Partition function of an Ising antiferromagnet on a preferential-attachment graph

Spins σ = ±1 on sites a to n have H = −ΣJσσ′ over 24 bonds.
J = −1: ac, ad, af, ag, ah, am, an, bc, be, bi, cd, ce, cf, cg, ci, ck, dm, fj, gh, ij, ik, il, in, jl
Bound ln Z at kT = 2.

Bounds are rounded outwards (lower ones down, upper ones up), and the gaps between them come from the printed numbers.

As a trial state, keep only the tree af, an, be, bi, cd, cf, cg, ck, dm, fj, gh, il, in. Correlations multiply along it, with t = tanh(1/2) = 0.4621, so the other bonds' J⟨σσ⟩ are: ac via f, −t²; ad via fc, t³; ag via fc, t³; ah via fcg, −t⁴; am via fcd, −t⁴; bc via inaf, t⁵; ce via fanib, −t⁶; ci via fan, −t⁴; ij via naf, −t⁴; ik via nafc, t⁵; jl via fani, t⁵. Gibbs–Bogoliubov adds (−t² + 2t³ − 4t⁴ + 3t⁵ − t⁶)/T to 14 ln 2 + 13 ln cosh(1/2), so ln Z ≥ 11.192. Retuning the tree's correlations gives 11.209, with af moving most, to −0.36.

If a random tree contains each bond with probability ρ, then H is the mean of tree models with couplings J/ρ, and convexity bounds ln Z from above. With the two trees
ad, af, am, bc, be, bi, cg, fj, gh, ik, il, in, jl
ac, ag, ah, an, bi, cd, ce, cf, ci, ck, dm, ij, jl
equally likely, ln Z ≤ 14 ln 2 + 11 ln cosh(1) + 2 ln cosh(1/2) ≤ 14.716. Over all 62,505 spanning trees, ρ is the effective resistance: it runs from about 0.32 on ac to about 0.63 on an. The unrounded values give 14.677.

Any n sites can hold Σρ ≤ n − 1, and within that limit the best ρ evens out |J|/ρ. The densest part is the whole graph, with Σ|J| = 24 for 13 tree bonds. So ln Z ≤ 14 ln 2 + 13 ln cosh(12/13) ≤ 14.599, whatever the signs.

Splitting Z by the relative signs of some spins merges them into one, which feels the sum of their fields. Each line bounds one branch's ln Z with its own best ρ, after any constant ΣJσσ′/T among the merged spins.
a = c: field −b − 2d − e − 2f − 2g − h − i − k − m − n; −1/2 + 13 ln 2 + 5 ln cosh(1) + 7 ln cosh(13/14) ≤ 13.3433
a = −c: field b + e − h + i + k − m − n; 1/2 + 13 ln 2 + 5 ln cosh(9/10) + 2 ln cosh(3/4) + 5 ln cosh(1/2) ≤ 12.4272
a = c = i: field −2b − 2d − e − 2f − 2g − h − j − 2k − l − m − 2n; −1 + 12 ln 2 + 11 ln cosh(1) ≤ 12.090
a = c = −i: field −2d − e − 2f − 2g − h + j + l − m; 12 ln 2 + 7 ln cosh(1) + 2 ln cosh(1/2) ≤ 11.595
a = −c = i: field e − h − j − l − m − 2n; 1 + 12 ln 2 + ln cosh(1) + 2 ln cosh(3/4) + 7 ln cosh(1/2) ≤ 11.109
a = −c = −i: field 2b + e − h + j + 2k + l − m; 12 ln 2 + 3 ln cosh(1) + 2 ln cosh(3/4) + 5 ln cosh(1/2) ≤ 10.737
The table sums Z over these branches and those of further splits, giving each its own retuned tree for the lower bound. The spins are picked greedily for the upper bound, in an untimed search. Gaps are relative to ln Z − 14 ln 2, which by enumeration is 2.166.
spins merged | ln Z ≥ | ln Z ≤ | gap | time
ac | 11.480 | 13.680 | 102% | 0.1 s
aci | 11.717 | 12.898 | 55% | 0.1 s
acij | 11.799 | 12.462 | 31% | 0.2 s
acijd | 11.823 | 12.232 | 19% | 0.4 s
acijdg | 11.848 | 12.035 | 8.6% | 0.5 s
acijdgb | 11.870 | 11.871 | 0.046% | 0.1 s

Of nine rings of 3 bonds, all are frustrated; of nine rings of 4 bonds, none is frustrated. Enumeration gives the levels −12 (×28), −10 (×228), −8 (×764), −6 (×1450), … and ln Z = 11.870. Bethe's choice ρ = 1 gives 12.587, which the bounds already show to be too high. At other temperatures, without branching, ln Z is bounded as follows.
T | tree ≥ | exact | reweighted ≤
8 | 9.80 | 9.88 | 10.05
4 | 10.09 | 10.34 | 11.05
1 | 15.12 | 16.35 | 25.02
1/2 | 26.81 | 27.48 | 48.71